Certified bond orders and spin densities of a seven-site cluster with eight bonds in the Hubbard model

The seven sites have one orbital each, and the eight bonds are 1–2–…–7, 1–7 and 3–6. The Hamiltonian is H = −t Σ hᵢⱼ + U Σ nᵢ↑nᵢ↓, where hᵢⱼ = Σσ (c†ᵢσ cⱼσ + h.c.) hops along a bond. Here t = 1 and U = 6, so energies are in units of t.

Consider the lowest state of this finite lattice model with seven electrons and total spin S = Sᶻ = 1/2, or the equal mixture if there are several. We bound its expectation values of 12 local operators X, such as h₄₅, Sᶻ₁, n₁↑n₁↓ and S₄·S₅. A bond's order is ⟨hᵢⱼ⟩/2.

Bounds are rounded outwards (lower ones down, upper ones up, after a tiny safety margin that can shift even round values). Ratios and percentages come from the printed numbers.

The one-electron levels are −2.377, −1.274, −0.802, 0, 0.555, 1.651 and 2.247, so seven free electrons leave an open shell, with one in the orbital at 0. Site by site, the frontier orbital is (0.45, 0, −0.45, 0.45, 0.45, −0.45, 0) at 0. A Lanczos vector of spin 1/2 over 1225 determinants shows that the lowest doublet has ⟨H⟩ ≤ −2.9723, against −2.2495 for the best determinant found, a correlation energy of 0.7228. So that doublet's ⟨X⟩ lies between the least and greatest values over all moments that obey its ceiling on ⟨H⟩, make ⟨A†B⟩ a positive semidefinite matrix, and have ⟨A†Z⟩ = 0 for Z = Σnᵢ − 7 and the total Sᶻ − 1/2 and S⁺. They are also invariant under the symmetry (2↔7, 3↔6, 4↔5). A and B run over 1, cᵢσ, nᵢ, nᵢ↑nᵢ↓, cᵢ↑cᵢ↓ and the spins Sᵢ and the families below, together with adjoints, spin-rotated images and i ↔ j.

level | added | moments | ⟨H⟩ ≥ | room under the ceiling | room/correlation energy | seconds for all X
1 | nᵢ↓cᵢ↑ on the 7 sites | 225 | −3.8388 | 0.8665 | 120% | 1.8
2 | Sᶻᵢcⱼ↑ + S⁻ᵢcⱼ↓ on the 8 bonds | 509 | −3.3436 | 0.3713 | 51% | 6.9
3 | Sᶻᵢcₖ↑ + S⁻ᵢcₖ↓ on the 9 pairs i, k two bonds apart; Sᶻᵢ(nⱼ↓ − ½)cⱼ↑ + S⁻ᵢ(nⱼ↑ − ½)cⱼ↓ on the 8 bonds | 1606 | −3.1617 | 0.1894 | 26% | 90
4 | stationarity conditions, ⟨[H, A†B]⟩ = 0, true of any eigenstate, for A and B of the form cᵢ↑ or nᵢ↓cᵢ↑ | 1664 | −3.1607 | 0.1884 | 26% | 100

Each end of each interval on ⟨X⟩ has its own verified certificate.

X | free electrons | level 1 | level 2 | level 3 | level 4 | symmetry-averaged trial state
h₁₂ | 1.239 | [−0.02, 1.37] | [0.25, 1.22] | [0.368, 1.071] | [0.397, 1.056] | 0.661
h₂₃ | 1.321 | [−0.02, 1.53] | [0.19, 1.34] | [0.313, 1.193] | [0.341, 1.164] | 0.870
h₃₄ | 0.862 | [−0.05, 1.48] | [0.13, 1.25] | [0.273, 1.110] | [0.282, 1.096] | 0.551
h₃₆ | 0.704 | [−0.46, 1.63] | [−0.17, 1.32] | [−0.002, 1.106] | [0.070, 1.059] | 0.395
h₄₅ | 1.357 | [−0.44, 1.77] | [−0.05, 1.54] | [0.135, 1.339] | [0.191, 1.323] | 0.911
h₄₅ − h₃₆ | 0.653 | [−1.53, 1.72] | [−0.91, 1.33] | [−0.577, 1.076] | [−0.422, 1.007] | 0.516
Sᶻ₁ | 0.100 | [−0.25, 0.51] | [−0.25, 0.49] | [−0.242, 0.438] | [−0.239, 0.430] | 0.283
Sᶻ₂ | 0.000 | [−0.25, 0.36] | [−0.25, 0.35] | [−0.220, 0.342] | [−0.219, 0.340] | −0.110
n₁↑n₁↓ | 0.265 | [−0.01, 0.37] | [0.00, 0.23] | [0.004, 0.166] | [0.017, 0.137] | 0.050
n₃↑n₃↓ | 0.266 | [0.00, 0.26] | [0.009, 0.177] | [0.021, 0.140] | [0.033, 0.121] | 0.067
S₃·S₆ | −0.031 | [−0.74, 0.74] | [−0.64, 0.21] | [−0.558, 0.156] | [−0.556, 0.155] | −0.052
S₄·S₅ | −0.158 | [−0.75, 0.75] | [−0.72, 0.22] | [−0.669, 0.042] | [−0.667, 0.039] | −0.475

Level 2 proves that the interaction lowers ⟨n₁↑n₁↓⟩. No level proves that ⟨h₄₅⟩ > ⟨h₃₆⟩, that the interaction lowers ⟨S₄·S₅⟩ or that the spin density on site 2 is negative, as in the trial state. Subtracting level 4's intervals of h₄₅ and h₃₆ would give [−0.868, 1.253], 1.48 times as wide as bounding the difference itself. Stationarity narrows the intervals by 0.4% for S₃·S₆ up to 26% for n₃↑n₃↓.

A worse trial state raises the ceiling. At level 3 the interval for h₃₆ then grows like this:

ceiling raised by | room | interval | width/√room
0 | 0.1894 | [−0.002, 1.106] | 2.5
0.2 | 0.3894 | [−0.193, 1.361] | 2.5
0.6 | 0.7894 | [−0.472, 1.662] | 2.4
3 | 3.1894 | [−1.507, 2.001] | 2.0

From the first row to the third, the width goes as the room to the power 0.46, near the ½ expected if the least energy at fixed ⟨X⟩ is quadratic in ⟨X⟩.